Is there a complete gap above band 5 of a tetragonal lattice with space group P4₂22?

An atom in the infinite continuum has H = −∇² + V with

V = −0.6 (cos x + cos y) − 0.8 (cos x cos z − cos y cos z) + sin x sin y sin z.

The coordinates are the phases bᵢ·r of the cell's reciprocal basis, so ∇² = ∂x² + ∂y² + 0.75∂z², with energies in units of ħ²b₁²/2m. Reciprocal vectors G = (h, j, l) have integer entries, and |G|² = h² + j² + 0.75l². Bound Δ = min E₆(k) − max E₅(k), over the whole Brillouin zone of the primitive cell.

Bounds are rounded outwards (lower ones down, upper ones up), and squared distances are rounded up. Percentages and bounds on Δ come from the printed numbers, unless marked “before rounding” or “by slope”.

Term by term V ≥ −(0.6×2 + 0.8×2 + 1×1) = −3.8, and subdividing the cell proves V ≥ v = −1.61.

Symmetry and time reversal leave 1/16 of the zone, a polyhedron with corners Γ = (0, 0, 0), Z = (0, 0, 1/2), X = (1/2, 0, 0), R = (1/2, 0, 1/2), M = (1/2, 1/2, 0) and A = (1/2, 1/2, 1/2), where |k|² ≤ 11/16. Plane waves up to a cutoff give upper bounds. On the rest H(k) ≥ d(G) = (|G| − |k|max)² − 1.61. If every d exceeds 1.1, subtracting Σ V|G⟩⟨G|V/(d − 1.1) over them (Schur) gives a lower matrix, whose levels below 1.1 are lower bounds at every k. Where a coarse search puts the edges, the two matrices give:

G² up to | waves | least d | E₅ at (1/4, 1/4, 1/4) | E₆ at Γ
3 | 29 | (√4 − 0.829)² − 1.61 ≈ −0.2 | ≤ 0.8073, no lower bound | ≤ 0.7321, no lower bound
5.75 | 81 | (√6.75 − 0.829)² − 1.61 ≈ 1.5 | [0.6857, 0.7337] | [0.6558, 0.6949]
9.75 | 147 | (√10 − 0.829)² − 1.61 ≈ 3.8 | [0.7253, 0.7276] | [0.68950, 0.69032]
14.75 | 277 | (√15.75 − 0.829)² − 1.61 ≈ 8.2 | [0.726628, 0.726660] | [0.690029, 0.690056]

With 277 waves, the symmetry points and corners show that Δ ≤ 0.6901 − 0.7056 = −0.0155:

k | levels for V = 0 | lower bands, roughly | E₅ | E₆
Γ | 0, 3/4 (×2), 1 (×4) | −0.459, 0.071, 0.327, 0.577 | [0.5766, 0.5768] | [0.6900, 0.6901]
Z | 3/16 (×2), 19/16 (×8) | −0.292, −0.292, 0.559, 0.661 | [0.6610, 0.6611] | [0.7485, 0.7486]
X | 1/4 (×2), 1 (×4) | −0.370, −0.014, 0.262, 0.395 | [0.5891, 0.5893] | [0.8601, 0.8602]
R | 7/16 (×4), 23/16 (×8) | −0.260, −0.104, 0.012, 0.558 | [0.7056, 0.7058] | [0.7329, 0.7331]
M | 1/2 (×4), 5/4 (×8) | −0.249, 0.017, 0.017, 0.446 | [0.4744, 0.4746] | [0.9399, 0.9401]
A | 11/16 (×8) | −0.068, −0.068, −0.012, 0.105 | [0.5723, 0.5725] | [0.9695, 0.9697]

In between, use that H(k) − |k|² is affine in k. Cut the domain into eight cells and freeze the five lowest states of each centre. Their top Ritz value is at least E₅ and convex in k, so the corners prove E₅ ≤ 0.9952:

corners (worst 6 cells) | top Ritz value there
(1/4, 1/4, 1/4), X, R, A | 0.7939, 0.9952, 0.7516, 0.7384
(1/4, 1/4, 1/4), (1/2, 1/4, 1/4), M, A | 0.7890, 0.7168, 0.9706, 0.6285
(1/4, 1/4, 1/4), Z, R, A | 0.7656, 0.9359, 0.7679, 0.7194
Γ, Z, R, (1/4, 1/4, 1/4) | 0.7811, 0.8447, 0.9015, 0.8682
(1/4, 0, 1/4), X, R, (1/4, 1/4, 1/4) | 0.6613, 0.6864, 0.8626, 0.8373
(1/4, 1/4, 1/4), X, M, (1/2, 1/4, 1/4) | 0.8160, 0.7343, 0.5845, 0.7954

For E₆, cut the domain afresh, and in each cell add to the lower matrix a large multiple of the projector on the centre's five lowest states. That has rank five, so the least eigenvalue μ is still at most E₆. For any point c, μ − |k − c|² is concave in k, so its least value at the corners bounds the whole cell. With rounded entries this gives E₆ ≥ 0.4780:

corners (worst 6 cells) | μ there | c | squared distance to c | least difference
Γ, X, R, (1/4, 1/4, 1/4) | 0.6056, 0.7935, 0.5744, 0.7014 | (0.27, 0, 0.27) | 0.1276, 0.1076, 0.0926, 0.0632 | 0.4780
(1/4, 1/4, 1/4), X, M, A | 0.7343, 0.7284, 0.8190, 0.5208 | (0.5, 0.37, 0.37) | 0.0877, 0.2396, 0.1196, 0.0296 | 0.4888
Γ, X, M, (1/4, 1/4, 1/4) | 0.6243, 0.7473, 0.7821, 0.7283 | (0.17, 0.17, 0) | 0.0578, 0.1378, 0.2178, 0.0597 | 0.5643
(1/4, 1/4, 1/4), Z, R, A | 0.7482, 0.6203, 0.7185, 0.8294 | (0.15, 0.14, 0.5) | 0.0690, 0.0421, 0.1421, 0.2521 | 0.5764
(1/4, 0, 1/4), Z, R, (1/4, 1/4, 1/4) | 0.7030, 0.6245, 0.7002, 0.7541 | (0.17, 0, 0.5) | 0.0533, 0.0289, 0.1089, 0.1158 | 0.5913
(1/4, 1/4, 1/4), X, R, (1/2, 1/4, 1/4) | 0.7442, 0.6055, 0.7061, 0.7774 | (0.5, 0, 0.12) | 0.1377, 0.0108, 0.1083, 0.0752 | 0.5947

Conversely, E₅ ≥ 0.7343 at (9/64, 9/64, 5/16), found by the bisection below, and E₆ ≤ 0.690056 at Γ, so Δ ≤ −0.044244. The slack is the distance to that, as a share of its size. Now bisect the worst cell repeatedly, each half keeping its parent's bound if that is better. Here the corner values and distances aren't rounded. For comparison, the last column uses only that √(E + 1.61) has slope at most 1 in k, with at least as many cells.

cells | max E₅ ≤ | min E₆ ≥ | Δ ≥ | slack | time | Δ ≥, by slope
3 + 3 | 1.3836 | 0.3203 | −1.0633 | 2303% | 0.7 s | −2.7028
8 + 8 | 0.9952 | 0.4801 | −0.5151 | 1064% | 2.5 s | −2.0184
40 + 40 | 0.8092 | 0.6529 | −0.1563 | 253% | 14 s | −1.1213
200 + 200 | 0.7589 | 0.6860 | −0.0729 | 65% | 64 s | −0.5807
800 + 800 | 0.7360 | 0.6900 | −0.0460 | 4.0% | 240 s | −0.3130

So −0.0460 ≤ Δ ≤ −0.044244, and the bands overlap. Before rounding, the cutoff's uncertainty in the two levels behind the upper bound makes up 3.0% of this interval. The cells that could still hold the edges are too spread out to locate them. The symmetry points and corners alone overestimate Δ by at least 0.69 − 0.7058 + 0.04424 = 0.02844.

The same proof at other depths gives:

V scaled by | max E₅ | min E₆ | Δ
0.5 | [1.1182, 1.1211] | [0.8217, 0.8223] | [−0.2994, −0.2959]
1 | [0.7343, 0.7360] | [0.6900, 0.690056] | [−0.0460, −0.044244]
1.5 | [0.3814, 0.4010] | [0.2575, 0.2598] | [−0.1435, −0.1216]
2 | [−0.0199, 0.0095] | [−0.2285, −0.2265] | [−0.2380, −0.2066]